Temple's bound for H₈⁷⁺ as a piece of the face-centred cubic lattice

Nuclei 1–8, each of charge 1, are fixed at (0,1,0), (1,0,0), (1,0,2), (1,1,1), (2,0,1), (2,1,2), (2,2,1) and (3,1,1), in units of 2/√2. An electron in ℝ³, at distances r₁, …, r₈ from them, has H = −½Δ − 1/r₁ − … − 1/r₈ in atomic units. We enclose its ground energy E from a trial function's mean ⟨H⟩ and variance σ².

Bounds are rounded outwards (lower ones down, upper ones up), and gaps come from the printed numbers. Each basis's ⟨H⟩ and Eckart's numerator are rounded up, and ρ and Eckart's denominator down.

The point group is C₁, and no two sites are equivalent. The distances, which the sums use unrounded, are
site | to 1 | to 2 | to 3 | to 4 | to 5 | to 6 | to 7 | to 8 | others' charge/distance, summed | ⟨H⟩ in its 1s orbital
1 | 0 | 2 | 3.46 | 2 | 3.46 | 4 | 3.46 | 4.47 | 2.34 | −2.78
2 | 2 | 0 | 2.83 | 2 | 2 | 3.46 | 3.46 | 3.46 | 2.72 | −3.13
3 | 3.46 | 2.83 | 0 | 2 | 2 | 2 | 3.46 | 3.46 | 2.72 | −3.13
4 | 2 | 2 | 2 | 0 | 2 | 2 | 2 | 2.83 | 3.35 | −3.68
5 | 3.46 | 2 | 2 | 2 | 0 | 2 | 2.83 | 2 | 3.14 | −3.50
6 | 4 | 3.46 | 2 | 2 | 2 | 0 | 2 | 2 | 3.04 | −3.40
7 | 3.46 | 3.46 | 3.46 | 2 | 2.83 | 2 | 0 | 2 | 2.72 | −3.13
8 | 4.47 | 3.46 | 3.46 | 2.83 | 2 | 2 | 2 | 0 | 2.65 | −3.06

If ρ is at most the next level, then ⟨(H−E)(H−ρ)⟩ ≥ 0, so E ≥ ⟨H⟩ − σ²/(ρ − ⟨H⟩) once ⟨H⟩ < ρ. Birman–Schwinger with N Sturmian shells on each of the 8 sites and a bounded tail certifies these floors under the first three levels:
N | lowest | second | third | time
2 | −5.68 | −5.60 | −5.58 | 30 ms
4 | −4.16 | −3.62 | −3.48 | 90 ms
6 | −4.08 | −3.45 | −3.32 | 0.5 s
7 | −4.067 | −3.428 | −3.297 | 1.6 s
So take ρ = −3.43.

As a first trial function u, add up
−e^(−0.15r₁²) + e^(−1.2r₁²);
3e^(−1.2r₂²);
−e^(−0.15r₃²) + 3e^(−1.2r₃²);
3e^(−0.15r₄²) + 10e^(−1.2r₄²);
e^(−0.15r₅²) + 7e^(−1.2r₅²);
6e^(−1.2r₆²);
−e^(−0.15r₇²) + 3e^(−1.2r₇²);
2e^(−1.2r₈²).
With T = −½Δ and V = T − H, normalized u has ⟨T⟩ = 0.726, ⟨V⟩ = 4.603, ‖Tu‖² = 1.71, 2⟨Tu,Vu⟩ = 8.32 and ⟨V²⟩ = 22.69. So ⟨H⟩ is in [−3.877, −3.876] and σ² = ‖Hu‖² − ⟨H⟩² ≈ 1.71 − 8.32 + 22.69 − 15.03, from unrounded integrals, is at most 1.05, which gives E ≥ −3.877 − 1.05/0.446 ≥ −6.24.

Now give each site Gaussians with exponents 0.03×2.5ʲ, j = 0–31 for s, 1–10 for p, 1–6 for d and 2–4 for f; the interval integrals take 39 s. Temple uses the Ritz vector, and Lehmann's bound is Temple's maximized over the basis, which grows in j or in angular momentum, whichever gives the smaller σ². The split is the percentage of σ² within 0.1 of a site, from 0.1 to 1, and beyond 1 (uncertified).
basis | size | ⟨H⟩ | σ² ≤ | split | Temple | Lehmann | its gap/(−E)
s, j≤3 | 32 | −3.947 | 0.672 | 30/50/20 | −5.25 | −5.19 | 31%
s, j≤6 | 56 | −3.994 | 0.439 | 56/23/21 | −4.78 | −4.70 | 17%
s, j≤10 | 88 | −3.996 | 0.213 | 27/30/43 | −4.38 | −4.32 | 8.0%
sp, j≤10 | 328 | −4.0548 | 0.0601 | 83/9/8 | −4.151 | −4.146 | 2.2%
sp, j≤15 | 368 | −4.0548 | 0.0156 | 37/32/31 | −4.080 | −4.075 | 0.50%
spd, j≤15 | 608 | −4.05637 | 0.00577 | 92/4/4 | −4.0656 | −4.0653 | 0.22%
spd, j≤20 | 648 | −4.05637 | 0.000995 | 56/21/23 | −4.0580 | −4.0578 | 0.035%
spd, j≤25 | 688 | −4.056377 | 0.000523 | 17/39/44 | −4.05722 | −4.05703 | 0.016%
spdf, j≤25 | 856 | −4.056416 | 8.34×10⁻⁵ | 70/18/12 | −4.05655 | −4.05654 | 0.0031%
spdf, j≤31 | 904 | −4.0564167 | 3.20×10⁻⁵ | 23/45/32 | −4.056468 | −4.056459 | 0.0010%
In the last row Temple's bound is 3.20×10⁻⁵/0.626 ≈ 5.1×10⁻⁵ under ⟨H⟩, and beats the Sturmian floor −4.067.

Raising the top exponent from 27940 to 2.7×10⁶ divides σ² by 5.8 and lifts Temple's bound by 0.0076, while the unrounded ⟨H⟩ moves by 7×10⁻⁹. A missing cusp costs variance in proportion to (charge × ψ)² at the site. The best ψ has |ψ| = 0.053 at {1}, |ψ| = 0.14 at {2}, |ψ| = 0.17 at {3}, |ψ| = 0.45 at {4}, |ψ| = 0.34 at {5}, |ψ| = 0.29 at {6}, |ψ| = 0.15 at {7} and |ψ| = 0.13 at {8}, which, counting every site, predicts shares of 1%, 4%, 6%, 41%, 23%, 17%, 5% and 3%; within 0.1 of the sites, the row spd, j≤15 has 1%, 4%, 6%, 41%, 23%, 17%, 5% and 3% (rounded to total 100%).

Leaving out some of the 904 functions moves the two unrounded bounds as follows:
left out | ⟨H⟩ rises by | Lehmann falls by
j>10 | 6.6×10⁻⁶ | 0.078
exponents up to 0.075 | 4.8×10⁻⁸ | 7.3×10⁻⁷
p | 0.00092 | 0.017
d | 0.00041 | 0.0037
f | 3.9×10⁻⁵ | 0.00048
those on {1} | 0.00021 | 0.0011
those on {2} | 0.0013 | 0.0034
those on {3} | 0.0018 | 0.018
those on {4} | 0.011 | 0.034
those on {5} | 0.0060 | 0.046
those on {6} | 0.0044 | 0.011
those on {7} | 0.0014 | 0.0068
those on {8} | 0.0011 | 0.0035

The second level's floor from N = 2, −5.60, is under E itself and can't serve as ρ. With ρ = −3.62 from N = 4, Temple's last gap would be 7.3×10⁻⁵ in place of 5.1×10⁻⁵. Lehmann's method with two levels under ρ = −3.3 gives E ≥ −4.056452. Its floor for the second level, with the second Ritz value, puts that level in [−3.41022, −3.40983], which is [0.64619, 0.64663] above E. By Eckart's inequality, at most (⟨H⟩ − E)/(ρ − E) ≤ 3.6×10⁻⁵/0.626 ≤ 5.8×10⁻⁵ of the last Ritz vector's squared norm lies outside the true state. Altogether −4.056452 ≤ E ≤ −4.0564167.